Four neutrons in the 0j15/2 shell with a quadrupole force: bounds on the lowest I = 6 level

Four neutrons occupy one j = 15/2 orbit, a finite basis of 16 states. In MeV,
H = −n₀ − 0.86 n₂ − 0.56 n₄ − 0.17 n₆ + 0.22 n₈ + 0.48 n₁₀ + 0.43 n₁₂ − 0.14 n₁₄,
where n_J counts the pairs of angular momentum J = 0, 2, …, 14. The pair energies are those of a pure quadrupole–quadrupole attraction, rounded. Bound E, the lowest of the seven levels with total spin I = 6.

Bounds are rounded outwards (lower ones down, upper ones up), and the certificate's collected terms down. Gaps and percentages come from the printed numbers.

⟨H⟩ depends only on the mean n_J ≥ 0, so minimizing it under any conditions that every state obeys bounds E from below. There are 4·3/2 = 6 pairs, so E ≥ 6·(−1) = −6. Written as a sum over pairs, I² fixes X = 6 n₂ + 20 n₄ + 42 n₆ + 72 n₈ + 110 n₁₀ + 156 n₁₂ + 210 n₁₄ at I(I + 1) + 4·2·j(j + 1) = 42 + 510 = 552. These sum rules give −3.74, at n₀ = 118/35 and n₁₄ = 92/35.

The square of the rank-k multipole operator (k = 2, …, 15) can't be negative. Recoupled into pairs, it is G_k = 4 + 2 Σ R_k(J) n_J ≥ 0, with R_k(J) = −16{15/2 15/2 J; 15/2 15/2 k} (a 6j symbol). With v particles unpaired (the seniority), the quasi-spin Casimir gives n₀ = (4 − v)(14 − v)/32. The levels divide into 1 with v = 2 and 6 with v = 4, so n₀ ≤ 3/4.

Of these 15 inequalities the minimum violates eight. Each step imposes the violated one that raises the bound most. Only the closest runners-up are named, and bounds come from the unrounded minima.
1. G₃ = 4 − (881790 n₀ + 642694 n₂ + 194470 n₄ − 236642 n₆ − 400722 n₈ − 164970 n₁₀ + 294294 n₁₂ + 248430 n₁₄)/440895 is −4.22 there. Imposing G₃ ≥ 0 gives E ≥ −2.69, at n₂ ≈ 1.05, n₄ ≈ 2.60 and n₁₄ ≈ 2.35. In its place, G₁₅ (which was −2.7) would give −3.08, G₅ (which was −5.1) would give −3.20 and n₀ ≤ 3/4 would give −3.43.
Now all 15 hold. For a certificate, subtract the conditions with rounded multipliers, collect terms, and give all 6 pairs the lowest coefficient:
H ≥ H − 0.262 G₃ − 0.00238 (X − 552)
≥ 0.265 − 0.476 n₀ − 0.493 n₂ − 0.493 n₄ − 0.411 n₆ − 0.190 n₈ + 0.120 n₁₀ + 0.233 n₁₂ − 0.493 n₁₄
≥ 0.265 − 6·0.493 ≥ −2.70. The unrounded certificate, which isn't printed, proves the stronger −2.69.
Leaving out one group at a time, the linear program falls to −3.43 without the odd-rank G_k, and can spare seniority or the even-rank G_k.

Trial states in this sector bound E from above. The one of seniority 2, with n_J ≈ 0.75, 0.24, 0.21, 1.23, 0.93, 0.62, 1.18, 0.84, gives E ≤ −0.39. The best I = 6 vector in 68 determinants (10 ms), with n_J ≈ 0.03, 1.10, 1.22, 0.79, 0.71, 0.14, 0.02, 1.99, gives E ≤ −1.83. (A state of greatest G₂ does as well, to two decimals.) The best vector's excess of 0.87 MeV over −2.70 comes from the certificate's terms (multiplier times value in the unrounded state), led by 0.262·1.80 for G₃ (54%), 0.303·0.712 for n₈ (25%), 0.613·0.142 for n₁₀ (10%) and 0.082·0.795 for n₆ (7%). The other 4% is rounding and smaller terms.

For O of the form a†a†a† (T1) or a†a†a (T2), the three-body terms of O†O + OO† ≥ 0 cancel, which leaves 40 matrix conditions on the n_J, of size ≤ 8. Step 1 violates twelve, above all T2 at rank 21/2. That one implies −47 n₀ − 32 n₂ − 14 n₄ + 76 n₆ + 83 n₈ + 54 n₁₀ + 30 n₁₂ + 4 n₁₄ ≥ 0, where step 1 has −61, and this cut alone gives −2.62. With all 40, a minimum (uncertified) has n_J ≈ 0.75, 0.47, 1.47, 1.04, 0.00, 0.00, 0.00, 2.27.
conditions | E ≥ | gap | time
sum rules | −3.74 | 86% | <1 ms
linear program | −2.69 | 39% | 1 ms
+ T1 | −2.69 | 39% | 30 ms
+ T2 | −2.48 | 29% | 80 ms
Gaps to the upper bound are shares of the 2.23 MeV of binding below 0.40, the mean energy of all states. So −2.48 ≤ E ≤ −1.83 MeV, with the lower bound from the T2 row, whose own certificate isn't printed.

Nearby spins have these numbers of levels, two lower bounds and upper bound.
I | levels | linear program | + T1, T2 | E ≤
2 | 4 | −2.78 | −2.55 | −2.35
3 | 2 | −2.76 | −2.51 | −0.85
4 | 6 | −2.74 | −2.52 | −2.14
5 | 3 | −2.72 | −2.47 | −0.71
6 | 7 | −2.69 | −2.48 | −1.83
7 | 4 | −2.66 | −2.41 | −0.50
8 | 7 | −2.62 | −2.36 | −1.44
9 | 5 | −2.58 | −2.26 | −0.33
A further trial vector, of unrestricted spin, puts the ground state at or below −2.44. Run on all 23 possible spins, listed or not, the linear program leaves I ≤ 11 for it, the least bound among the rest being −2.42 at I = 12. Adding T1 and T2 leaves I ≤ 6, the least bound among the rest being −2.42 at I = 12, where only the linear program was run.